Casimir inequalities for the spin-½ Heisenberg period-three chain

Each cell n ∈ ℤ has spins aₙ, bₙ and cₙ of length ½ (ħ = 1), and

H = Σₙ [4 aₙ·bₙ + 2 bₙ·cₙ + cₙ·aₙ₊₁].

Bound the ground-state energy per cell, e, in exact rationals by adding angular momenta.

Bounds and percentage ranges are rounded outwards (lower ends down, upper ends up). The gap and percentages come from the printed bounds.

Averaged over n, let x = ⟨aₙ·bₙ⟩, y = ⟨bₙ·cₙ⟩ and z = ⟨cₙ·aₙ₊₁⟩, so that e = 4x + 2y + z. A block here is two groups of spins, with one coupling inside each and one between them. The pairs in a group of total length A add up to [A(A + 1) − Σs(s + 1)]/2, and groups of lengths A ≥ B have a scalar product in [−B(A + 1), AB]. A block's lowest level is a linear inequality on the means, and a linear program combines these.

Single bonds give x ≥ −3/4, y ≥ −3/4 and z ≥ −3/4, so e ≥ −3 − 3/2 − 3/4 = −21/4 = −5.25.

Blocks of three spins:
- b₁·(a₁ + c₁) ≥ −½×(1 + 1), so x + y ≥ −1 (the last optimum had −3/2).
- a₂·(c₁ + b₂) ≥ −½×(1 + 1), so x + z ≥ −1 (was −3/2).
Then e = x + 2(x + y) + (x + z) ≥ −3/4 − 2 − 1 = −15/4 = −3.75. An optimal point is x = −3/4, y = −1/4, z = −1/4. Such blocks of four, five or six gain nothing in x, y and z alone.

All two-group blocks of up to six among seven consecutive spins (ordered a₁, b₁, c₁, a₂, …), with 18 unknowns, stay at −15/4.

From above, take products of blocks in which two groups at full length are coupled to their least total spin. The projection theorem gives the moments, and a bond between blocks has their product. Periods of 1, 2 and 3 cells were searched.
- Single spins, repeated every two cells: point a₁, c₁, b₂ up and b₁, a₂, c₂ down. Then x = −1/4, y = −1/4 and z = −1/4, so e ≤ −7/4 = −1.75.
- Pairs, repeated every cell: couple a₁ with b₁ to a singlet, so that ⟨a₁·b₁⟩ = −3/4; point c₁ up. Then x = −3/4, y = 0 and z = 0, so e ≤ −3.
- Up to five spins, repeated every two cells: couple a₁ with b₁ to a singlet, so that ⟨a₁·b₁⟩ = −3/4; couple c₁ + b₂ (spin 1) with a₂ + c₂ (spin 1) to a singlet, so that, for example, ⟨c₁·a₂⟩ = −1/2. Then x = (−3/4 − 1/2)/2 = −5/8, y = (0 − 1/2)/2 = −1/4 and z = (−1/2 + 0)/2 = −1/4, so e ≤ −13/4 = −3.25.

Numerically, weighted clusters of 13 spins certify e ≥ −3.431 (0.3 s for the best cluster tried), and a matrix-product state of bond dimension 32 certifies e ≤ −3.420 (2 s). The gap between the rational bounds −15/4 and −13/4 is 0.500, about 15% of |e| ≈ 3.420. By the numerical bounds, the rational lower bound's own error is 63 to 66% of that gap.

The matrix-product state has x = −0.643, y = −0.304 and z = −0.240 (uncertified). Its excess over −15/4 is the sum of each inequality's slack times its multiplier:

inequality | slack | multiplier | product
x ≥ −3/4 | 0.107 | 1 | 0.107
x + y ≥ −1 | 0.053 | 2 | 0.106
x + z ≥ −1 | 0.117 | 1 | 0.117

These products, from the rounded means, add up to 0.330.

With coupling J on the z bonds, e = 4x + 2y + Jz. Other blocks then matter too:
- c₁·(b₁ + a₂) ≥ −½×(1 + 1), so y + z ≥ −1.

J | optimal x, y, z | e ≥
0 to 2 | −3/4, −1/4, −1/4 | −7/2 − (1/4)J
2 to 6 | −1/2, −1/2, −1/2 | −3 − (1/2)J
6 to 16 | −1/4, −1/4, −3/4 | −3/2 − (3/4)J